5 + 2 unequal charges on the sphere S² with the long-range repulsion −r

7 classical particles lie on the unit sphere in ℝ³: 5 of kind A with charge q = 1 and 2 of kind B with charge q = 2. A pair at chord distance r has the energy qq′ times −r. Enclose the lowest total energy E₀.

Bounds are rounded outwards (lower ones down, upper ones up). Unless stated otherwise, gaps come from the printed bounds, and shares of the gap are rounded so that they add up.

With t = x·y = 1 − r²/2, two unit charges have f(t) = −(2 − 2t)^(1/2). The zonal polynomials of S² are P₁ = t, P₂ = (3t² − 1)/2, P₃ = (5t³ − 3t)/2, P₄ = (35t⁴ − 30t² + 3)/8, … By the addition theorem, Σ_ij z_i z_j P_k(t_ij) ≥ 0 for any weights z.

First take z = q. Then any h = Σ c_k P_k ≤ f with c₁, c₂, … ≥ 0 gives E₀ ≥ [81c₀ − 13h(1)]/2, as Σq = 9 and Σq² = 13. That is the Delsarte–Yudin problem for M = 81/13 ≈ 6.231 equal particles. If their low multipoles vanished, a particle's partners would have Σ t^j = M⟨t^j⟩ − 1, with the uniform average ⟨t^j⟩, that is −1, 1.0769, −1, 0.2462, … The best h of degree m touches f at the nodes t of their Gauss or Radau rule, with weights w, and proves 6.5 Σ w f. The table uses the unrounded t and w.
m | t (w) | f(t) | lower bound
1 | −0.191 (5.23) | −1.543 | −52.479
2 | −1 (1.08), 0.018 (4.16) | −2.000, −1.401 | −51.830
3 | −0.933 (1.23), 0.037 (4) | −1.966, −1.388 | −51.812

A single h touches f at the same t for all pairs, whatever their charges. Instead give pairs of the kinds a and b their own h_ab = c_ab + Σ G_k[a, b] P_k ≤ f. If the matrices G_k are positive semidefinite, each multipole term T_k = ½ Σ_ij q_i q_j G_k[a_i, a_j] P_k(t_ij) is nonnegative, and E is a constant plus Σ_pairs qq′(f − h_ab) + Σ T_k. A certificate of degree 3, checked in interval arithmetic, is
h_AA = −1.35129 + 0.7556 P₁ + 0.1312 P₂ + 0.0284 P₃
h_AB = −1.36901 + 0.7143 P₁ + 0.0906 P₂ + 0.0073 P₃
h_BB = −1.38781 + 0.6753 P₁ + 0.0626 P₂ + 0.0019 P₃
The G_k pass an exact positivity test, with determinants 3.2×10⁻⁵, 4.8×10⁻⁶, 6.7×10⁻⁷. The constant is qq′c_ab for each pair, less ½q² Σ_k G_k[a, a] for each particle:
E₀ ≥ 10 × (−1.35129) + 20 × (−1.36901) + 4 × (−1.38781) − 2.5 × 0.9152 − 4 × 0.7398 = −51.69154.

Semidefinite programs give the best certificates. The middle columns are the dual optimum's nearest shell with at least 0.05 partners, as t (partners), and are uncertified.
degree | A around A | A around B | B around B | lower bound | seconds
1 | −0.048 (4) | −0.217 (5) | −0.414 (1) | −52.415 | 0.04
2 | 0.25 (3.11) | −0.055 (4.06) | −0.387 (1) | −51.7509 | 0.07
3 | 0.349 (2.61) | −0.051 (3.97) | −0.35 (1) | −51.6911 | 0.1
4 | 0.328 (2.75) | −0.007 (3.48) | −0.293 (1) | −51.67729 | 0.1
7 | 0.328 (2.75) | −0.007 (3.48) | −0.293 (1) | −51.67729 | 0.2
14 | 0.331 (2.72) | −0.009 (3.49) | −0.293 (1) | −51.67719 | 0.4

The best of 800 numerical descents (point group D5h) has its nearest pairs in these ranges (up to four in a row).
pairs | t (partners) | energy of all such pairs
A around A | 0.31 (2), −0.81 (2) | −15.388418
A around B | 0 (5) | −28.284271
B around B | −1 (1) | −8.000000
So −51.67719 ≤ E₀ ≤ −51.67268. Relative to the correlation energy (the 6.339 saved over random positions), the gap is 2.2% with a single h of degree 3, and with matrices 12% at degree 1, 1.2% at 2, 0.29% at 3, 0.073% at 4, 0.073% at 7 and 0.071% at 14.

From unrounded values, the last gap comes from f − h on BB pairs (43%), T₂ (21%), T₄ (19%), T₁₂ (14%) and other terms, each no larger (3% in all). In the degree-14 certificate, the top eigenvectors of G₁, G₂, …, times the charges, weight a B 1.88, 1.31, 0.3 times as much as an A, against the charge ratio 2.